Bounds on the spin states of two spin-1 ions joined by a ligand at 120°

The cluster has six orbitals and eight electrons, with model parameters in eV:
- ions A and B: orbitals d₁ and d₂ at ε = −9; U = 8, J = 1
- ligand L: orbitals x and y at ε = −6; U = 3, J = 0.6
Each atom has Σ εᵢnᵢ + U Σ nᵢ↑nᵢ↓, plus Kanamori's (U − 5J/2)nᵢnⱼ − 2J Sᵢ·Sⱼ + J(c†ᵢ↑c†ᵢ↓cⱼ↓cⱼ↑ + h.c.) for each pair of its orbitals. The hopping −t Σσ (c†ᵢσ cⱼσ + h.c.) has t = 1.3 for A(d₁)–L(x); t = −1.3 for B(d₁)–L(x); t = 0.75 for A(d₁)–L(y) and B(d₁)–L(y).

E(S) is this finite model's lowest energy with total spin S, measured from −38 eV, the rounded minimum without hopping. Which spin is lowest, and how much of the Hilbert space does a proof need?

Bounds are rounded outwards (lower ones down, upper ones up, after a tiny safety margin that can shift even round values). Unless stated otherwise, differences and percentages come from the printed numbers.

Write n(s) for an atom with n electrons and spin s. The atomic multiplets used below are
- A and B: 1(1/2) at −9; 2(1) at −13; 2(0) at −11; 3(1/2) at −8
- L: 2(1) at −10.8; 2(0) at −9.6 and −8.4; 3(1/2) at −12; 4(0) at −12

Sort the states of spin S into classes by the multiplet on each atom, merging classes that differ by a symmetry of the bond pattern. If a state's parts have lengths xₖ, then ⟨H⟩ ≥ Σ fₖxₖ² − 2Σ τₖₗxₖxₗ, where fₖ is class k's atomic energy and τₖₗ, for l < k, is the norm of the hopping between two classes. So this comparison matrix's lowest eigenvalue bounds E(S) from below. H also conserves the parity of the electron count in each of {A(d₁), L(x), L(y), B(d₁)}, A(d₂) and B(d₂), so each parity sector can have its own matrix, and E(S) is at least the least of their bounds. Numerically a lowest state lies in (even, odd, odd) for S = 0, 1 and 2. There the matrix has eight classes for S = 0, eight classes for S = 1 and three classes for S = 2.

class | A L B | f | τ to earlier rows, S = 0 | τ to earlier rows, S = 1 | τ to earlier rows, S = 2 | x² at the bound, S = 0 | true weight
1 | 2(1) 4(0) 2(1) | 0 | – | – | – | 0.831 | 0.859
2 | 2(1) 4(0) 2(0) | 2 | no such state | – | no such state | – | –
3 | 2(0) 4(0) 2(0) | 4 | – | no such state | no such state | 0.0003 | <10⁻⁵
4 | 3(1/2) 3(1/2) 2(1) | 5 | 2.12 to 1 | 2.12 to 1, 1.50 to 2 | 2.12 to 1 | 0.154 | 0.135
5 | 3(1/2) 3(1/2) 2(0) | 7 | 2.12 to 3 | 1.50 to 2 | no such state | 0.001 | 0.0002
6 | 3(1/2) 4(0) 1(1/2) | 9 | 1.84 to 4, 1.06 to 5 | 1.84 to 4, 1.06 to 5 | no such state | 0.006 | 0.001
7 | 3(1/2) 2(1) 3(1/2) | 11.2 | 1.06 to 4, 1.84 to 5 | 1.84 to 4, 1.50 to 5 | 2.12 to 4 | 0.002 | 0.0007
8 | 3(1/2) 2(0) 3(1/2) | 12.4 | 1.84 to 4, 1.06 to 5 | 1.84 to 4, 1.06 to 5 | no such state | 0.003 | 0.003
9 | 3(1/2) 2(0) 3(1/2) | 13.6 | 1.84 to 4, 1.06 to 5 | 1.84 to 4, 1.06 to 5 | no such state | 0.003 | 0.0007

With their entries unrounded, the matrices' lowest eigenvalues are at least −0.9138, −1.1201 and −0.8264. Next, keep all states below a cut in f. Alone they give an upper bound. Keeping their coupling to the rest, whose own block is replaced by floors from its comparison matrix, gives a lower bound. For S = 0 the cuts keep 1, 1, 13, 50 and 66 of 105 states. The last row is a verified diagonalization, and the others took 0.3 s in all.

method | E(0) | E(1) | E(2)
classes by charge alone | ≥ −1.6971 | ≥ −1.3393 | ≥ −0.8440
classes by multiplet | ≥ −0.9539 | ≥ −1.3478 | ≥ −0.8440
classes by multiplet and parity | ≥ −0.9138 | ≥ −1.1201 | ≥ −0.8264
cut at 1 eV | [−0.914, 0.001] | [−1.121, 0.001] | [−0.827, 0.001]
cut at 3 eV | [−0.914, 0.001] | [−1.121, 0.001] | [−0.827, 0.001]
cut at 6 eV | [−0.914, −0.779] | [−0.8396, −0.7794] | [−0.8148, −0.7794]
cut at 10 eV | [−0.8414, −0.7905] | [−0.8327, −0.7868] | [−0.8148, −0.7794]
cut at 16 eV | [−0.8414, −0.8413] | [−0.8327, −0.8326] | [−0.8148, −0.8147]
all states | [−0.84133, −0.84132] | [−0.83265, −0.83264] | [−0.81478, −0.81477]

For S = 0 the multiplet bound in the sector shown misses the last row's upper end by 0.07248 eV, or 8.6% of |E(0)|, which measures the gain from hopping. Making the true state's couplings between classes all negative accounts for 0.1% of the unrounded slack; that part is interference around loops of classes. Finer classes needn't help: for S = 1, splitting the charge classes by multiplet lowers the bound. The ground state is a singlet, and the triplet is 8.67 to 8.69 meV higher. Given its upper bound, the rows down to the cut at 6 eV already exclude the other spins shown. Comparing the bounds by multiplet and parity with each other would wrongly favour S = 1. Successive intervals from S = 0 are in the ratio 1 : 2.06, where a Heisenberg coupling gives 1 : 2 and pure double exchange gives equal ones.

With every hopping scaled, the bound by multiplet and parity and a numerical eigenvector give these brackets.

factor | E(0) | E(1) | E(2) | width/|E(0)|
0.25 | [−0.05638, −0.05603] | [−0.0574, −0.0559] | [−0.05597, −0.05589] | 0.62%
0.5 | [−0.2263, −0.2210] | [−0.242, −0.220] | [−0.21992, −0.21891] | 2.4%
1.5 | [−2.068, −1.772] | [−2.727, −1.741] | [−1.711, −1.671] | 17%
2 | [−3.633, −2.933] | [−4.778, −2.869] | [−2.778, −2.696] | 24%